A sum of squares for a Heisenberg magnet on an infinite chain of linked triangles

Site i has spin sᵢ and spin vector Sᵢ (ħ = 1). H is the sum of h over all shifts of the site numbers by multiples of 3. Enclose the ground-state energy per cell, e₀, for
  (a) h = S₁·S₂ + 3S₁·S₃ + S₂·S₃ + 2S₃·S₄, with all spins 1/2
  (b) h = 4S₁·S₂ + 3S₁·S₃ + 4S₂·S₃ + 4S₃·S₄, with all spins 1/2
  (c) h = 3S₁·S₂ + S₁·S₃ + 2S₂·S₃ + 2S₃·S₄, with all spins 1/2

Bounds are rounded outwards (lower ones down, upper ones up). Percentages come from the rounded numbers as printed.

(a) The aim is to write the energy as a constant plus squares A†A, whose means cannot be negative. Write [i j] for 4Sᵢ·Sⱼ. For spins ½, [i j]² = 3 − 2[i j] and [i j][j k] + [j k][i j] = 2[i k]. H is unchanged by shifts. Average the ground state over them, and write ≃ between operators that then have equal means. Let K = 4h = [1 2] + 3[1 3] + [2 3] + 2[3 4], and take
  A₁ = 17 + [1 2] + 5[1 3] + 2[2 3] + 4[3 4]
    A₁² = 427 + 52[1 2] + 124[1 3] + 70[2 3] + 104[3 4] + 8[1 2][3 4] + 40[1 4] + 16[2 4]
  A₂ = 10 + 2[3 4] + [4 5] + 3[4 6]
    A₂² = 142 + 32[3 4] + 18[4 5] + 42[4 6] + 4[3 5] + 12[3 6] + 6[5 6] ≃ 142 + 32[3 4] + 18[1 2] + 42[1 3] + 4[3 5] + 12[3 6] + 6[2 3]
  A₃ = [1 2] − 2[1 4] − [3 4]
    A₃² = 18 − 2[1 2] − 4[2 4] − 2[1 2][3 4] − 8[1 4] + 4[1 3] − 2[3 4]
Let W = A₁² + 2A₂² + 4A₃², and compare it with the energy term by term:
operator | coefficient in W | in 80K
[1 2] | 52 + 2·18 + 4·(−2) = 80 | 80
[1 3] | 124 + 2·42 + 4·4 = 224 | 240
[2 3] | 70 + 2·6 = 82 | 80
[3 4] | 104 + 2·32 + 4·(−2) = 160 | 160
[1 2][3 4] | 8 + 4·(−2) = 0 | 0
[1 4] | 40 + 4·(−8) = 8 | 0
[2 4] | 16 + 4·(−4) = 0 | 0
[3 5] | 2·4 = 8 | 0
[3 6] | 2·12 = 24 | 0
1 | 427 + 2·142 + 4·18 = 783 | 0
So 80K ≃ W − 783 + 16[1 3] − 2[2 3] − 8[1 4] − 8[3 5] − 24[3 6]. As ⟨W⟩ ≥ 0 and each bracket is −3 or 1, 4e₀ ≥ (−783 − 48 − 2 − 8 − 8 − 24)/80 = −10.9125.

For an upper bound, take the state, repeated every three sites, with
  the singlet S₁·S₃ = −3/4
  S₂ᶻ = 1/2
A bond between separate factors of the state gives ⟨Sᵢᶻ⟩⟨Sⱼᶻ⟩. This gives ⟨h⟩ = 3·(−3/4) = −9/4 = −2.25.

Hence −2.7282 ≤ e₀ ≤ −2.25, a gap of 21% of the trial energy's depth below the spectrum's mean (at 0). A ring of 12 sites gives −2.432 (uncertified).

(b) Average as before. Let K = 4h = 4[1 2] + 3[1 3] + 4[2 3] + 4[3 4], and take
  A₁ = 4[3 4] + 6[3 5] + 3[3 6] − 4[5 6]
    A₁² = 231 − 32[3 4] + 48[4 5] + 24[4 6] − 32[3 4][5 6] − 96[3 5] + 4[5 6] − 66[3 6] ≃ 231 − 32[3 4] + 48[1 2] + 24[1 3] − 32[3 4][5 6] − 96[3 5] + 4[2 3] − 66[3 6]
  A₂ = 4 + [2 3] + [3 4]
    A₂² = 22 + 6[2 3] + 6[3 4] + 2[2 4]
  A₃ = 11 + 2[3 4] + 3[4 5] + 2[4 6] + [5 6]
    A₃² = 175 + 36[3 4] + 52[4 5] + 42[4 6] + 32[5 6] + 12[3 5] + 8[3 6] + 4[3 4][5 6] ≃ 175 + 36[3 4] + 52[1 2] + 42[1 3] + 32[2 3] + 12[3 5] + 8[3 6] + 4[3 4][5 6]
Let W = A₁² + 37A₂² + 8A₃²:
operator | in W | in 120K
[1 2] | 48 + 8·52 = 464 | 480
[1 3] | 24 + 8·42 = 360 | 360
[2 3] | 4 + 37·6 + 8·32 = 482 | 480
[3 4] | −32 + 37·6 + 8·36 = 478 | 480
[3 4][5 6] | −32 + 8·4 = 0 | 0
[3 5] | −96 + 8·12 = 0 | 0
[3 6] | −66 + 8·8 = −2 | 0
[2 4] | 37·2 = 74 | 0
1 | 231 + 37·22 + 8·175 = 2445 | 0
So 120K ≃ W − 2445 + 16[1 2] − 2[2 3] + 2[3 4] + 2[3 6] − 74[2 4]. Thus 4e₀ ≥ (−2445 − 48 − 2 − 6 − 6 − 74)/120 = −2581/120 ≥ −21.5084.

For an upper bound, take the state, repeated every six sites, with
  the singlets S₂·S₃ = S₄·S₅ = S₆·S₇ = −3/4
Two cells give e₀ ≤ [4·(−3/4) + 4·(−3/4) + 4·(−3/4)]/2 = −9/2 = −4.5.

Hence −5.3771 ≤ e₀ ≤ −4.5, a gap of 19% of the trial energy's depth below the spectrum's mean (at 0). A ring of 12 sites gives −4.939.

(c) Average as before. Let K = 4h = 3[1 2] + [1 3] + 2[2 3] + 2[3 4], and take
  A₁ = 8 + 2[2 3] + [3 4] − 3[3 5]
    A₁² = 106 + 24[2 3] + 14[3 4] − 66[3 5] + 4[2 4] − 12[2 5] − 6[4 5] ≃ 106 + 24[2 3] + 14[3 4] − 66[3 5] + 4[2 4] − 12[2 5] − 6[1 2]
  A₂ = 3 + [1 2] + [1 3] + [2 3]
    A₂² = 18 + 6[1 2] + 6[1 3] + 6[2 3]
  A₃ = 9 + 2[1 2] + 2[2 3] + [2 5]
    A₃² = 108 + 28[1 2] + 28[2 3] + 16[2 5] + 8[1 3] + 4[1 5] + 4[3 5]
  A₄ = 3 + [3 4] + [3 5] + [4 5]
    A₄² = 18 + 6[3 4] + 6[3 5] + 6[4 5] ≃ 18 + 6[3 4] + 6[3 5] + 6[1 2]
Let W = 4A₁² + 30A₂² + 3A₃² + 50A₄²:
operator | in W | in 180K
[1 2] | 4·(−6) + 30·6 + 3·28 + 50·6 = 540 | 540
[1 3] | 30·6 + 3·8 = 204 | 180
[2 3] | 4·24 + 30·6 + 3·28 = 360 | 360
[3 4] | 4·14 + 50·6 = 356 | 360
[3 5] | 4·(−66) + 3·4 + 50·6 = 48 | 0
[2 4] | 4·4 = 16 | 0
[2 5] | 4·(−12) + 3·16 = 0 | 0
[1 5] | 3·4 = 12 | 0
1 | 4·106 + 30·18 + 3·108 + 50·18 = 2188 | 0
So 180K ≃ W − 2188 − 24[1 3] + 4[3 4] − 48[3 5] − 16[2 4] − 12[1 5]. Thus 4e₀ ≥ (−2188 − 24 − 12 − 48 − 16 − 12)/180 = −115/9 ≥ −12.7778.

For an upper bound, take the state, repeated every six sites, with
  S₆ + S₈ (spin 1) and S₇ + S₉ (spin 1) coupled to spin 0, with scalar product −2
  the singlet S₄·S₅ = −3/4
In a group of sites at its largest spin p, Sᵢ acts as sᵢ/p times the group's spin, and an inner bond gives sᵢsⱼ. Two cells give e₀ ≤ [3·(−1/2) + 1/4 + 2·(−1/2) + 3·(−3/4) + 2·(−1/2)]/2 = −11/4 = −2.75.

Hence −3.1945 ≤ e₀ ≤ −2.75, a gap of 16% of the trial energy's depth below the spectrum's mean (at 0). A ring of 12 sites gives −2.996.